5 spin-polarized fermions with linear attraction and Coulomb repulsion in 2D

In the 2D continuum (ħ = 1), 5 spin-polarized fermions have H = Σ pᵢ²/2 + Σ (1/(4rᵢⱼ) + rᵢⱼ), with 10 pairs. Bound the lowest energy E at zero total momentum.

Final and intermediate bounds are rounded outwards (lower ones down, upper ones up), with their coefficients rounded in the safe direction. Gaps come from the printed numbers.

1. Hall and Post's identity. At zero total momentum Σ pᵢ² = Σ (pᵢ − pⱼ)²/5, so H is 2/5 of a sum over pairs of h = −∇² + 5/(8r) + 5r/2. All 10 pairs are odd in r.

2. A Coulomb envelope. Positive powers of r are convex in 1/r, so they lie above their tangents, and −∇² − g/r ≥ −g²/(2ℓ + 1)² at angular momentum ℓ.
Touching at r = 1.3, h ≥ −∇² + 6.5 − 3.6/r ≥ 6.5 − 3.6²/9 = 5.06 for odd pairs.
So E ≥ 4·5.06 = 20.24.

3. Local energies. If φu > 0 and Q = r(h − ε)(φu)/φ ≥ 0, then h ≥ ε at that angular momentum, by Barta's inequality. The polynomial u is the series solution of Q = 0, cut off and rounded down.
Odd pairs are lowest at ℓ = 1.
ε = 5.3, φ = r·exp(−1.6r): Q = −ru″ − (3 − 3.2r)u′ + (5.425 − 7.86r + 2.5r²)u.
Then u = 1 + 1.8r gives Q ≥ 0.025 + 7.66r − 11.7r² + 4.5r³ ≥ 0, as 11.7² ≤ 4·7.66·4.5.
ε = 5.63, φ = r·exp(−2.5r): Q = −ru″ − (3 − 5r)u′ + (8.125 − 11.88r + 2.5r²)u.
Then u = 1 + 2.70r + 2.94r² + 1.58r³ gives Q ≥ 0.025 + 0.0375r + 0.0115r² + 8.360r³ − 11.43r⁴ + 3.95r⁵ ≥ 0, as 11.43² ≤ 4·8.360·3.95.
ε = 5.70, φ = r·exp(−2.9r): Q = −ru″ − (3 − 5.8r)u′ + (9.325 − 14.11r + 2.5r²)u.
Then u = 1 + 3.10r + 4.09r² + 2.95r³ + 1.20r⁴ gives Q ≥ 0.025 + 0.0575r + 0.09225r² + 0.07885r³ + 7.630r⁴ − 9.557r⁵ + 3r⁶ ≥ 0, as 9.557² ≤ 4·7.630·3.
ε = 5.77, φ = r·exp(−3.5r): Q = −ru″ − (3 − 7r)u′ + (11.125 − 18.02r + 2.5r²)u.
Then u = 1 + 3.708r + 6.148r² + 6.010r³ + 3.814r⁴ + 1.608r⁵ + 0.4263r⁶ gives Q ≥ 0.001 + 0.0035r + 0.00034r² + 0.01829r³ + 0.01255r⁴ + 0.00332r⁵ + 3.2060r⁶ − 3.6620r⁷ + 1.0657r⁸ ≥ 0, as 3.6620² ≤ 4·3.2060·1.0657.
The first polynomial gives E ≥ 4·5.3 = 21.2, and the last E ≥ 4·5.77 = 23.08.

4. A trial state. Fill the unit oscillator's orbitals, labelled by right and left circular quanta: (0,0) (1,0) (0,1) (2,0) (1,1) for all spins parallel. The pair distribution follows from the form factors ⟨a|e^(ik·r)|b⟩, quoted without e^(−x/2), where x = k²/2. Each mode contributes the Laguerre polynomial Lₙ(y) on the diagonal, and the squared modulus (m!/n!)y^(n−m)[Lₘ^(n−m)(y)]² between m < n quanta, with y = x/2. The squared form factors between different orbitals are x/2 for (0,0)(1,0), (0,0)(0,1); x²/8 for (0,0)(2,0); x²/4 for (0,0)(1,1), (1,0)(0,1); x − x²/2 + x³/16 for (1,0)(2,0); x/2 − x²/2 + x³/8 for (1,0)(1,1), (0,1)(1,1); x³/16 for (0,1)(2,0); x²/2 − x³/4 + x⁴/32 for (2,0)(1,1).
The diagonal form factors sum to 5 − 3x + 3x²/8, whose square is 25 − 30x + 51x²/4 − 9x³/4 + 9x⁴/64.
Exchange removes the sum of all squared moduli, 5 + 5x²/2 − x³/2 + 9x⁴/64.
Halving the rest, Σ⟨e^(ik·rᵢⱼ)⟩ = (10 − 15x + 41x²/8 − 7x³/8)e^(−x). By Fourier transformation, xʲe^(−x) adds to ⟨rˢ⟩ the Gaussian's value times (−s/2)(1 − s/2)…(j − 1 − s/2).
In Σ⟨1/rᵢⱼ⟩ the powers of x count as 1, 1/2, 3/4, 15/8 times √(π/2), which gives (10 − 15/2 + 123/32 − 105/64)·√(π/2) ≤ 5.8945.
In Σ⟨rᵢⱼ⟩ the powers of x count as 1, −1/2, −1/4, −3/8 times √(π/2), which gives (10 + 15/2 − 41/32 + 21/64)·√(π/2) ≤ 20.739.
No particle can lose a quantum, so the centre of mass is in its ground state, and the relative motion has the oscillator energy 6 + 4 = 10, half of it kinetic.

5. The upper bound. Stretching that state by t gives ⟨H⟩ ≤ 5/t² + 1.4737/t + 20.739t. At t = 0.81, E ≤ 26.239.

Result: 23.08 ≤ E ≤ 26.239. Relative to the trial state's kinetic energy, 5/0.81² ≈ 7.62, the gaps are 78.7% (Coulomb envelope), 66.1% (first polynomial) and 41.5% (last polynomial). The pair's numerical solution, which guided each ε, would give 23.225 (uncertified).

Second case. 5 spin-polarized fermions have H = Σ pᵢ²/2 + Σ (1/(2rᵢⱼ) + rᵢⱼ), with 10 pairs.

1. Hall and Post's identity. At zero total momentum Σ pᵢ² = Σ (pᵢ − pⱼ)²/5, so H is 2/5 of a sum over pairs of h = −∇² + 5/(4r) + 5r/2. All 10 pairs are odd in r.

2. A Coulomb envelope.
Touching at r = 1.35, h ≥ −∇² + 6.75 − 3.30625/r ≥ 6.75 − 3.30625²/9 ≥ 5.5354 for odd pairs.
So E ≥ 4·5.5354 ≥ 22.141.

3. Local energies.
Odd pairs are lowest at ℓ = 1.
ε = 5.8, φ = r·exp(−1.6r): Q = −ru″ − (3 − 3.2r)u′ + (6.05 − 8.36r + 2.5r²)u.
Then u = 1 + 2.01r gives Q ≥ 0.02 + 10.23r − 14.31r² + 5.025r³ ≥ 0, as 14.31² ≤ 4·10.23·5.025.
ε = 6.11, φ = r·exp(−2.4r): Q = −ru″ − (3 − 4.8r)u′ + (8.45 − 11.87r + 2.5r²)u.
Then u = 1 + 2.816r + 3.180r² + 1.764r³ gives Q ≥ 0.002 + 0.002r + 0.01308r² + 9.6008r³ − 12.989r⁴ + 4.41r⁵ ≥ 0, as 12.989² ≤ 4·9.6008·4.41.
ε = 6.19, φ = r·exp(−2.8r): Q = −ru″ − (3 − 5.6r)u′ + (9.65 − 14.03r + 2.5r²)u.
Then u = 1 + 3.216r + 4.376r² + 3.241r³ + 1.348r⁴ gives Q ≥ 0.002 + 0.006r + 0.00412r² + 0.01717r³ + 8.6721r⁴ − 10.810r⁵ + 3.37r⁶ ≥ 0, as 10.810² ≤ 4·8.6721·3.37.
ε = 6.25, φ = r·exp(−3.4r): Q = −ru″ − (3 − 6.8r)u′ + (11.45 − 17.81r + 2.5r²)u.
Then u = 1 + 3.816r + 6.479r² + 6.455r³ + 4.155r⁴ + 1.766r⁵ + 0.4667r⁶ gives Q ≥ 0.002 + 0.01099r² + 0.02076r³ + 0.0147r⁴ + 0.00005r⁵ + 3.3201r⁶ − 3.8970r⁷ + 1.1667r⁸ ≥ 0, as 3.8970² ≤ 4·3.3201·1.1667.
The first polynomial gives E ≥ 4·5.8 = 23.2, and the last E ≥ 4·6.25 = 25.

4. A trial state. As in the last case.

5. The upper bound. Stretching that state by t gives ⟨H⟩ ≤ 5/t² + 2.9473/t + 20.739t. At t = 0.84, E ≤ 28.016.

Result: 25 ≤ E ≤ 28.016. Relative to the trial state's kinetic energy, 5/0.84² ≈ 7.09, the gaps are 82.9% (Coulomb envelope), 67.9% (first polynomial) and 42.5% (last polynomial). The pair's numerical solution would give 25.175 (uncertified).